Casimir bounds for a Heisenberg magnet on a graph of seven sites and 15 bonds

Site i has spin sᵢ and spin vector Sᵢ (ħ = 1). Enclose the lowest eigenvalue E₀ of
  (a) H = S₁·S₂ + S₁·S₃ + S₁·S₄ + S₂·S₃ + S₂·S₄ + S₂·S₅ + S₂·S₆ + S₃·S₄ + S₃·S₆ + S₃·S₇ + S₄·S₅ + S₄·S₇ + S₅·S₆ + S₅·S₇ + S₆·S₇, with all spins 1/2
  (b) H = 2S₁·S₂ + 2S₁·S₃ + 2S₁·S₄ + S₂·S₃ + S₂·S₄ + S₂·S₅ + S₂·S₆ + S₃·S₄ + S₃·S₆ + S₃·S₇ + S₄·S₅ + S₄·S₇ + 2S₅·S₆ + 2S₅·S₇ + 2S₆·S₇, with all spins 1/2

Bounds are rounded outwards (lower ones down, upper ones up). Percentages come from the rounded numbers as printed.

(a) Giving each term its own lowest eigenvalue, E₀ ≥ −45/4. Larger blocks can do better, and the addition of angular momenta solves some of them.

If the spins of two groups of sites add up to p ≥ q, the scalar product of their spin vectors is at least −q(p + 1). Allowing stars (a site with some of its neighbours), write H as the sum of the left sides in
  (1/2)S₁·(S₂ + S₃ + S₄) ≥ −(1/2)·(1/2)·(5/2) = −5/8
  (1/2)S₂·(S₁ + S₃ + S₄ + S₅ + S₆) ≥ −(1/2)·(1/2)·(7/2) = −7/8
  (1/2)S₃·(S₁ + S₂ + S₄ + S₆ + S₇) ≥ −7/8
  (1/2)S₄·(S₁ + S₂ + S₃ + S₅ + S₇) ≥ −7/8
  (1/2)S₅·(S₂ + S₄ + S₆ + S₇) ≥ −(1/2)·(1/2)·3 = −3/4
  (1/2)S₆·(S₂ + S₃ + S₅ + S₇) ≥ −3/4
  (1/2)S₇·(S₃ + S₄ + S₅ + S₆) ≥ −3/4
The shared terms add up: 1/2 + 1/2 = 1 for S₁·S₂, S₁·S₃, S₁·S₄, S₂·S₃, S₂·S₄, S₂·S₅, S₂·S₆, S₃·S₄, S₃·S₆, S₃·S₇, S₄·S₅, S₄·S₇, S₅·S₆, S₅·S₇, S₆·S₇. So E₀ ≥ −11/2 = −5.5.

Over all pairs of a group with total spin S, Σ Sᵢ·Sⱼ = [S(S+1) − Σ sᵢ(sᵢ+1)]/2. Allowing fully connected groups, write H as the sum of the left sides in
  S₁·S₂ + S₁·S₃ + S₁·S₄ + S₂·S₃ + S₂·S₄ + S₃·S₄ ≥ (0 − 4·(3/4))/2 = −3/2
  S₂·S₅ + S₂·S₆ + S₅·S₆ ≥ (3/4 − 3·(3/4))/2 = −3/4
  S₃·S₆ + S₃·S₇ + S₆·S₇ ≥ −3/4
  S₄·S₅ + S₄·S₇ + S₅·S₇ ≥ −3/4
So E₀ ≥ −15/4 = −3.75. Allowing bipartite blocks (two groups with every bond between them) gains nothing.

For an upper bound, take 2a + 5b − 4c − 4d, where a = (1,2)(3,4)(5,7), b = (1,2)(4,7)(5,6), c = (2,6)(3,4)(5,7), d = (1,3)(4,7)(5,6) are products of singlets (↑↓ − ↓↑)/√2, with the free spin up. Between two of them, Sᵢ·Sⱼ is −3/4 or 3/4 times the overlap if their bonds link i to j in an odd or even number of steps, and otherwise 0. So
  ⟨a|H|a⟩ = (3/4)(−1 − 1 − 1) = −9/4
  ⟨a|b⟩ = −1/4, ⟨a|H|b⟩ = (−3/16)(−1 − 1 + 1 + 1 + 1 − 1 − 1 − 1 + 1) = 3/16
  ⟨a|c⟩ = −1/2, ⟨a|H|c⟩ = (−3/8)(−1 − 1 − 1 − 1) = 3/2
  ⟨a|d⟩ = −1/8, ⟨a|H|d⟩ = (−3/32)(−1 − 1 + 1 + 1 − 1 − 1 + 1 − 1 + 1 + 1 + 1 − 1 − 1 − 1 + 1) = 3/32
  ⟨b|H|b⟩ = (3/4)(−1 − 1 − 1) = −9/4
  ⟨b|c⟩ = 1/8, ⟨b|H|c⟩ = (3/32)(−1 + 1 − 1 − 1 + 1 + 1 − 1 − 1 + 1 + 1 + 1 − 1 − 1 − 1 + 1) = −3/32
  ⟨b|d⟩ = 1/2, ⟨b|H|d⟩ = (3/8)(−1 − 1 + 1 − 1 − 1) = −9/8
  ⟨c|H|c⟩ = (3/4)(−1 − 1 − 1) = −9/4
  ⟨c|d⟩ = −1/8, ⟨c|H|d⟩ = (−3/32)(1 − 1 + 1 − 1 + 1 + 1 − 1 − 1 + 1 + 1 + 1 − 1 − 1 − 1 + 1) = −3/32
  ⟨d|H|d⟩ = (3/4)(−1 − 1 − 1) = −9/4
and ⟨H⟩ = [4·(−9/4) + 20·(3/16) − 16·(3/2) − 16·(3/32) + 25·(−9/4) − 40·(−3/32) − 40·(−9/8) + 16·(−9/4) + 32·(−3/32) + 16·(−9/4)]/[4 + 20·(−1/4) − 16·(−1/2) − 16·(−1/8) + 25 − 40·(1/8) − 40·(1/2) + 16 + 32·(−1/8) + 16] = −453/148 ≤ −3.0608.

Hence −3.75 ≤ E₀ ≤ −3.0608, a gap of 23% of the trial energy's depth below the spectrum's mean (at 0). Numerically (uncertified) E₀ ≈ −3.1160, so the lower bound has 92% of the slack.

(b) Term by term, E₀ ≥ −63/4.

Allowing stars, write H as the sum of the left sides in
  (3/2)S₁·(S₂ + S₃ + S₄) ≥ −(3/2)·(1/2)·(5/2) = −15/8
  (1/2)S₂·(S₁ + S₃ + S₄ + S₅ + S₆) ≥ −7/8
  (1/2)S₃·(S₁ + S₂ + S₄ + S₆ + S₇) ≥ −7/8
  (1/2)S₄·(S₁ + S₂ + S₃ + S₅ + S₇) ≥ −7/8
  (1/2)S₅·(S₆ + S₇) ≥ −(1/2)·(1/2)·2 = −1/2
  (1/2)S₅·(S₂ + S₄ + S₆ + S₇) ≥ −3/4
  (1/2)S₆·(S₅ + S₇) ≥ −1/2
  (1/2)S₆·(S₂ + S₃ + S₅ + S₇) ≥ −3/4
  (1/2)S₇·(S₅ + S₆) ≥ −1/2
  (1/2)S₇·(S₃ + S₄ + S₅ + S₆) ≥ −3/4
Here 3/2 + 1/2 = 2 for S₁·S₂, S₁·S₃, S₁·S₄; 1/2 + 1/2 = 1 for S₂·S₃, S₂·S₄, S₂·S₅, S₂·S₆, S₃·S₄, S₃·S₆, S₃·S₇, S₄·S₅, S₄·S₇; 1/2 + 1/2 + 1/2 + 1/2 = 2 for S₅·S₆, S₅·S₇, S₆·S₇. So E₀ ≥ −33/4 = −8.25.

Allowing fully connected groups, write H as the sum of the left sides in
  S₁·S₂ + S₁·S₃ + S₂·S₃ ≥ −3/4
  S₁·S₂ + S₁·S₄ + S₂·S₄ ≥ −3/4
  S₁·S₃ + S₁·S₄ + S₃·S₄ ≥ −3/4
  S₂·S₅ + S₂·S₆ + S₅·S₆ ≥ −3/4
  S₃·S₆ + S₃·S₇ + S₆·S₇ ≥ −3/4
  S₄·S₅ + S₄·S₇ + S₅·S₇ ≥ −3/4
  S₅·S₆ + S₅·S₇ + S₆·S₇ ≥ −3/4
Here 1 + 1 = 2 for S₁·S₂, S₁·S₃, S₁·S₄, S₅·S₆, S₆·S₇, S₅·S₇. So E₀ ≥ −21/4 = −5.25. Allowing bipartite blocks gains nothing.

For an upper bound, take 3a + 3b + 2c + 2d, where a = (1,2)(3,4)(5,7), b = (1,2)(4,7)(5,6), c = (1,3)(4,7)(5,6), d = (1,4)(3,7)(5,6). So
  ⟨a|H|a⟩ = (3/4)(−2 − 1 − 2) = −15/4
  ⟨a|b⟩ = −1/4, ⟨a|H|b⟩ = (−3/16)(−2 − 1 + 1 + 1 + 1 − 1 − 2 − 2 + 2) = 9/16
  ⟨a|c⟩ = −1/8, ⟨a|H|c⟩ = (−3/32)(−2 − 2 + 2 + 1 − 1 − 1 + 1 − 1 + 1 + 1 + 1 − 1 − 2 − 2 + 2) = 9/32
  ⟨a|d⟩ = 1/8, ⟨a|H|d⟩ = (3/32)(−2 + 2 − 2 − 1 + 1 − 1 + 1 − 1 − 1 − 1 − 1 + 1 − 2 − 2 + 2) = −21/32
  ⟨b|H|b⟩ = (3/4)(−2 − 1 − 2) = −15/4
  ⟨b|c⟩ = 1/2, ⟨b|H|c⟩ = (3/8)(−2 − 2 + 1 − 1 − 2) = −9/4
  ⟨b|d⟩ = 1/4, ⟨b|H|d⟩ = (3/16)(−2 − 2 − 2 + 1 + 1 + 1 − 1 − 1 − 2) = −21/16
  ⟨c|H|c⟩ = (3/4)(−2 − 1 − 2) = −15/4
  ⟨c|d⟩ = 1/2, ⟨c|H|d⟩ = (3/8)(−2 − 2 + 1 − 1 − 1 − 2) = −21/8
  ⟨d|H|d⟩ = (3/4)(−2 − 1 − 2) = −15/4
and ⟨H⟩ = [9·(−15/4) + 18·(9/16) + 12·(9/32) + 12·(−21/32) + 9·(−15/4) + 12·(−9/4) + 12·(−21/16) + 4·(−15/4) + 8·(−21/8) + 4·(−15/4)]/[9 + 18·(−1/4) + 12·(−1/8) + 12·(1/8) + 9 + 12·(1/2) + 12·(1/4) + 4 + 8·(1/2) + 4] = −415/92 ≤ −4.5108.

Hence −5.25 ≤ E₀ ≤ −4.5108, a gap of 16% of the trial energy's depth below the spectrum's mean (at 0). Numerically E₀ ≈ −4.5316, so the lower bound has 97% of the slack.